The three lowest ³Pᵉ levels of He, with the repulsion screened at κ = 1

Two electrons move in continuous space around a fixed nucleus of charge 2. In atomic units,
H = p₁²/2 + p₂²/2 − 2/r₁ − 2/r₂ + exp(−r₁₂)/r₁₂.
The ³Pᵉ sector has L = 1, even parity and antisymmetry in the positions of 1 and 2. It has no s orbitals, so its continuum starts at E∞ = −0.5, the 2p energy of He⁺. Enclose its lowest levels E₁ ≤ E₂ ≤ E₃, relative to the binding energies Bₖ = E∞ − Eₖ, taking the bound on E₄ from a homotopy.

Bounds and the final ranges are rounded outwards (lower ends down, upper ends up), but Ritz values along the path to the nearest. Gaps, shortfalls and margins come from the printed numbers, unless stated otherwise.

The start. Dropping exp(−r₁₂)/r₁₂ leaves the hydrogenic H(0), whose lowest ³Pᵉ levels are at least −1.0000 (2p²), −0.7223 (2p3p), −0.6250 (2p4p), −0.5800 (2p5p), −0.5556 (2p6p), −0.5409 (2p7p), −0.5313 (2p8p), −0.5247 (2p9p) and −0.5200 (2p10p).

The homotopy. H(t) = H(0) + t × exp(−r₁₂)/r₁₂ increases with t, so a lower bound on a level holds for all later t. Each step picks a t at which level j is still under the known bound ρ on level j + 1, and bounds level j by Temple's inequality, Eⱼ ≥ ⟨H⟩ − σ²/(ρ − ⟨H⟩), for a function of 107 terms with variance σ². It starts from H(0)'s level 5, and rounds each bound down:
t | known | ⟨H(t)⟩ | σ² | new
1 | E₅ ≥ −0.5556 | −0.57808 | 1.75e-6 | E₄ ≥ −0.5782
So the index falls from 5 to 4, and that level's Ritz value at t = 1 is −0.5781.

The lowest Ritz values along the path, in the homotopy's space of 107 terms:
t | E₁ | E₂ | E₃ | E₄
0 | −1.0000 | −0.7222 | −0.6250 | −0.5800
0.25 | −0.9928 | −0.7195 | −0.6240 | −0.5795
0.5 | −0.9860 | −0.7170 | −0.6230 | −0.5790
0.75 | −0.9795 | −0.7145 | −0.6221 | −0.5786
1 | −0.9733 | −0.7122 | −0.6211 | −0.5781

Temple and Lehmann. Take the bound on E₄ as ρ = −0.5782. No level lies between E₃ and ρ, so (H − E₃)(H + 0.5782) ≥ 0. Any ψ with ⟨H⟩ < −0.5782 and variance σ² then gives E₃ ≥ ⟨H⟩ − σ²/(−0.5782 − ⟨H⟩). Temple's bound uses the third Rayleigh–Ritz function, and Lehmann's the function that maximizes the right-hand side, among
ψ = AP(Ω) exp(−r₁ − 0.42r₂) + AP(Ω − 2) exp(−1.5r₁ − 1.5r₂) − (1 ↔ 2),
where wⱼ = xⱼ + iyⱼ, A = w₁z₂ − z₁w₂, and each P(n) is any polynomial of degree n in r₁, r₂, r₁₂ (absent for n < 0). The table gives the Ritz upper bound, that function's variance, the two lower bounds, and the gap from Lehmann to Ritz.
Ω | terms | Ritz | σ² | Temple | Lehmann | gap/B₃ | seconds
1 | 4 | −0.40 | 0.0727 | – | – | – | 0.04
2 | 11 | −0.6181 | 8.76e-4 | −0.641 | −0.6258 | 0.064 | 0.1
3 | 23 | −0.6210 | 1.44e-4 | −0.6244 | −0.6228 | 0.015 | 0.2
4 | 42 | −0.62114 | 1.55e-5 | −0.62151 | −0.62127 | 0.0011 | 0.4
5 | 69 | −0.6211459 | 2.27e-6 | −0.621199 | −0.621177 | 2.6e-4 | 0.8
6 | 106 | −0.6211462 | 4.62e-7 | −0.621157 | −0.6211523 | 5.0e-5 | 2
7 | 154 | −0.621146304 | 9.44e-8 | −0.6211486 | −0.6211476 | 1.1e-5 | 3
Up to Ω = 1 the Ritz value exceeds −0.5782, so no lower bound is given. Interval arithmetic certifies −0.6211476 ≤ E₃ ≤ −0.621146304, and the upper bound gives the scale B₃ ≈ 0.1211.

A certificate of 10 terms:
ψ = (1 − 0.549r₂ + 0.123r₂² − 0.0185r₂³ + 0.00112r₂⁴) A exp(−r₁ − 0.42r₂) + (−0.095 − 0.353r₂ + 0.204r₁₂ + 0.281r₂r₁₂ − 0.0862r₁₂²) A exp(−1.5r₁ − 1.5r₂) − (1 ↔ 2)
has ⟨H⟩ ≈ −0.597594 and σ² ≈ 4.60e-4. Subtracting 4.60e-4/0.019394 gives E₃ ≥ −0.62132, which is 0.0014 B₃ short of the upper bound. Refitting without each term in turn, with unrounded coefficients, multiplies the shortfall by 1.4, 1.4, 2.1, 6.6, 7.6, 1.0, 1.1, 1.1, 1.3, 1.2.

Where the slack in E₃ is. By quadrature, each range of the larger distance holds these shares of the Ritz function's probability and variance:
max(r₁, r₂) | probability at Ω = 6 | σ² at Ω = 3 | σ² at Ω = 6
below 1 | 0.1% | 15.0% | 3.9%
1 to 3 | 4.9% | 66.7% | 38.7%
3 to 10 | 19.4% | 13.8% | 51.9%
10 to 30 | 75.6% | 4.4% | 5.3%
above 30 | < 0.1% | 0.1% | 0.2%

Level 2. The lower bound on E₃, rounded down, now serves as ρ = −0.6212, with
ψ = AP(Ω) exp(−r₁ − 0.56r₂) + AP(Ω − 2) exp(−1.5r₁ − 1.5r₂) − (1 ↔ 2).
Ω | terms | Ritz | σ² | Temple | Lehmann | gap/B₂ | seconds
1 | 4 | −0.709 | 0.00122 | −0.723 | −0.720 | 0.052 | 0.04
2 | 11 | −0.7120 | 7.74e-4 | −0.7206 | −0.7166 | 0.022 | 0.1
3 | 23 | −0.71220 | 1.96e-4 | −0.7144 | −0.71274 | 0.0025 | 0.2
4 | 42 | −0.712234 | 3.01e-5 | −0.71257 | −0.712323 | 4.2e-4 | 0.3
5 | 69 | −0.712238 | 3.39e-6 | −0.712276 | −0.712263 | 1.2e-4 | 0.6
6 | 106 | −0.7122384 | 3.59e-7 | −0.7122424 | −0.7122416 | 1.5e-5 | 2
7 | 154 | −0.712238457 | 4.41e-8 | −0.71223895 | −0.71223883 | 1.8e-6 | 3
So −0.71223883 ≤ E₂ ≤ −0.712238457, and the upper bound gives the scale B₂ ≈ 0.2122.

A certificate of 9 terms:
ψ = (1 − 0.042r₂² − 0.0026r₁² − 0.0021r₂⁴) A exp(−r₁ − 0.56r₂) + (1.2 + 0.71r₂ + 0.34r₁₂ + r₂r₁₂ − 0.27r₁₂²) A exp(−1.5r₁ − 1.5r₂) − (1 ↔ 2)
has ⟨H⟩ ≈ −0.664224 and σ² ≈ 0.002072. Subtracting 0.002072/0.043024 gives E₂ ≥ −0.71239, which is 7.1e-4 B₂ short of the upper bound. Refitted without each term in turn, the shortfall grows by factors of 12, 2.2, 1.1, 15, 2.6, 1.3, 1.3, 2.9, 2.3.

Uncertified moments of three trial functions for E₂, where a cusp is the mean logarithmic slope of ψ/A at contact:
function | Ritz, Ω = 2 | Lehmann, Ω = 2 | Ritz, Ω = 7
⟨r₁⟩ = ⟨r₂⟩ | 4.536 | 5.176 | 4.529
⟨r₁₂⟩ | 7.050 | 8.283 | 7.031
⟨1/r₁₂⟩ | 0.1824 | 0.1487 | 0.1823
cusp in r₁ (Kato's value: −1) | −0.9712 | −0.9979 | −0.9997
cusp in r₁₂ (Kato's value: 0.25) | 0.0243 | 0.0600 | 0.249

Level 1. The lower bound on E₂, rounded down, now serves as ρ = −0.713, with
ψ = AP(Ω) exp(−r₁ − r₂) + AP(Ω − 2) exp(−2.2r₁ − 2.2r₂) − (1 ↔ 2).
Ω | terms | Ritz | σ² | Temple | Lehmann | gap/B₁ | seconds
0 | 1 | −0.9703 | 0.00459 | −0.989 | −0.989 | 0.040 | 0.02
1 | 3 | −0.97294 | 0.00127 | −0.9779 | −0.9765 | 0.0075 | 0.04
2 | 8 | −0.97327 | 3.62e-4 | −0.9747 | −0.97411 | 0.0018 | 0.1
3 | 16 | −0.973329 | 7.92e-5 | −0.97364 | −0.97352 | 4.0e-4 | 0.2
5 | 47 | −0.9733412 | 1.93e-6 | −0.9733487 | −0.9733457 | 9.5e-6 | 0.5
7 | 104 | −0.9733414279 | 2.12e-8 | −0.973341510 | −0.973341480 | 1.1e-7 | 2
So −0.973341480 ≤ E₁ ≤ −0.9733414279, and the upper bound gives the scale B₁ ≈ 0.4733.

A certificate of 8 terms:
ψ = (1 + 0.21r₁₂ + 0.024r₂² − 0.0067r₁r₂ + 0.0056r₂r₁₂ − 0.05r₁₂² + 0.0052r₁₂³ − 0.00022r₁₂⁴) A exp(−r₁ − r₂) − (1 ↔ 2)
has ⟨H⟩ ≈ −0.973113 and σ² ≈ 1.11e-4. Subtracting 1.11e-4/0.260113 gives E₁ ≥ −0.97354, which is 4.2e-4 B₁ short of the upper bound. Refitted without each term in turn, the shortfall grows by factors of 110, 15, 2.8, 1.4, 1.1, 5.4, 2.4, 1.6.

What mattered for E₁. With the space at Ω = 5 restricted in one way at a time, the unrounded bounds lie this far from the unrounded Ritz value at Ω = 7, in units of B₁:
restriction | terms | Ritz above | Lehmann below
full space | 47 | 4.6e-7 | 9.0e-6
without exp(−2.2r₁ − 2.2r₂) | 34 | 1.4e-6 | 2.5e-5
no r₁₂ in P | 18 | 0.0016 | 0.0048
even powers of r₁₂ in P | 28 | 3.7e-4 | 0.0036
P linear in r₁₂ | 31 | 1.6e-4 | 0.0022
P quadratic in r₁₂ | 39 | 1.7e-5 | 3.9e-4

What the starting level buys:
start at t = 0 | steps in t | E₄ ≥ | margin over E₃'s upper bound, in B₃
E₄ ≥ −0.58 | none | −0.58 | 0.34
E₅ ≥ −0.5556 | 1 | −0.5782 | 0.35
E₆ ≥ −0.5409 | 1, 1 | −0.5782 | 0.35
E₇ ≥ −0.5313 | 1, 1, 1 | −0.5782 | 0.35
E₈ ≥ −0.5247 | 1, 1, 1, 1 | −0.5782 | 0.35
E₉ ≥ −0.52 | 1, 1, 1, 1, 1 | −0.5782 | 0.35

What follows. One unit of energy is about 27.211 eV, and the approximate values come from the lower ends. The last 2 columns show how far each lower bound falls short of the best upper one, divided by that level's scale.
k | Bₖ | ≈ Bₖ in eV | H(0) | Lehmann
1 | 0.4733414279 to 0.4733414800 | 12.9 | 0.056 | 1.1e-7
2 | 0.212238457 to 0.212238830 | 5.78 | 0.047 | 1.8e-6
3 | 0.121146304 to 0.121147600 | 3.30 | 0.032 | 1.1e-5
The fourth ³Pᵉ level is bound by at most 0.079.